Model of an ion on sidebands of two modes with a Stark term: lowest level of a sector

A doublet (σz = ±1, σ₊ = σ₋† = |↑⟩⟨↓|) couples to untruncated oscillators a and b. In units of a's quantum,
H = a†a + b†b + 0.25σz − 0.1σz a†a + 0.4(a²σ₊ + a†²σ₋) + 1.5(b†σ₊ + bσ₋).
Enclose the lowest energy E among the states that H connects to |0,0,↑⟩ (no quanta in a, none in b).

Bounds are rounded outwards (lower ones down, upper ones up). Gaps, misses and percentage errors come from the printed numbers.

bσ₋ annihilates |0,0,↑⟩, and a†²σ₋ and b†σ₊ alternately generate |0,0,↑⟩, |2,0,↓⟩, |2,1,↑⟩, |4,1,↓⟩, |4,2,↑⟩, …. In this chain d(n) = ⟨n|H|n⟩ and β(n) = ⟨n−1|H|n⟩², counting sites from 0.
|2j,j,↑⟩: d(2j) = 2j + j + 0.25 − 0.1(2j) = 2.8j + 0.25, β(2j) = 2.25j.
|2j+2,j,↓⟩: d(2j+1) = (2j+2) + j − 0.25 + 0.1(2j+2) = 3.2j + 1.95, β(2j+1) = 0.16(2j+2)(2j+1).
Thus d = 0.25, 1.95, 3.05, 5.15, 5.85, 8.35, 8.65, 11.55, … and β = 0, 0.32, 2.25, 1.92, 4.5, 4.8, 6.75, 8.96, ….

For any weight q > 0, a link can lower the energy by at most qψ(n)² + (β/q)ψ(n−1)², by a completed square. So H ≥ diag R, with R(n) = d(n) − q(n) − β(n+1)/q(n+1) and q(0) = 0. The weights q(2j) = 2j and q(2j+1) = 0.4(2j+2) give
R(2j) = 2.8j + 0.25 − 2j − 0.4(2j+1) = −0.15,
R(2j+1) = 3.2j + 1.95 − 0.4(2j+2) − 1.125 = 2.4j + 0.025.
So R = −0.15, 0.025, −0.15, 2.425, −0.15, … and E ≥ R(0) = −0.15.

Now keep sites 0 to 5 exact. For the tail, q(2j) = 2j and q(2j+1) = 2j+2 give
R(2j) = 2.8j + 0.25 − 2j − 0.16(2j+1) = 0.48j + 0.09,
R(2j+1) = 3.2j + 1.95 − (2j+2) − 1.125 = 1.2j − 1.175.
Beyond site 5, R(n) ≥ R(6) = 1.53 ≥ x = −0.0332, so there the pivots of H − x, eliminated inwards by p(n) = d(n) − x − β(n+1)/p(n+1), are at least q(n). From q(6) = 6, rounding down:
p(5): 8.3832 − 6.75/6 → 7.2582
p(4): 5.8832 − 4.8/7.2582 → 5.2218
p(3): 5.1832 − 4.5/5.2218 → 4.3214
p(2): 3.0832 − 1.92/4.3214 → 2.6388
p(1): 1.9832 − 2.25/2.6388 → 1.1305
p(0): 0.2832 − 0.32/1.1305 → 0.0001
All are positive, so E ≥ −0.0332. The state ψ = (100, −50, 28, −9, 4, −1) has Σψ² = 13382 and Σdψ² = 2500 + 4875 + 2391.2 + 417.15 + 93.6 + 8.35 = 10285.3, and the links subtract 2(5000√0.32 + 1400√2.25 + 252√1.92 + 36√4.5 + 4√4.8) ≥ 10725.4, so ⟨H⟩ ≤ (10285.3 − 10725.4)/13382 ≤ −0.0328.

The coupling lowers the level by S = d(0) − E ≈ 0.283. Each row is a separate certificate, whose pivots keep more digits than the worked ones.
last site kept | lower (pivots) | upper (chain cut there) | gap/S | time
1 | −0.10 | 0.08 | 0.64 | 3 ms
2 | −0.036 | −0.011 | 0.088 | 3 ms
3 | −0.0349 | −0.0287 | 0.022 | 3 ms
5 | −0.033083 | −0.032993 | 3.2e-4 | 3 ms
6 | −0.0330615 | −0.0330516 | 3.5e-5 | 3 ms
8 | −0.033058699 | −0.033058616 | 2.9e-7 | 4 ms

The bound −0.15 misses by 41% of S, of which 42% is ⟨R⟩ − R(0) and 58% the dropped squares. Uncertified, ⟨a†a⟩ ≈ 0.523, ⟨b†b⟩ ≈ 0.0687 and ⟨σz⟩ ≈ 0.614.

Second-order perturbation theory about site 0 gives 0.25 − 0.32/1.7 ≈ 0.06176, which is too high by 34% of S. Fourth order adds (0.32/1.7²)(0.32/1.7 − 2.25/2.8) ≈ −0.06813, and the sum, −0.00637, is too high by 9.4% of S.

With the couplings scaled by λ, new round weights, and the miss and S taken from each row's upper bound:
λ | bound from the least R | E | its miss/S
0.25 | 0.237500 | [0.237963, 0.237964] | 3.9%
0.5 | 0.1875 | [0.1982, 0.1983] | 21%
1.5 | −2.625 | [−0.714, −0.713] | 199%
2 | −5.75 | [−1.96, −1.95] | 173%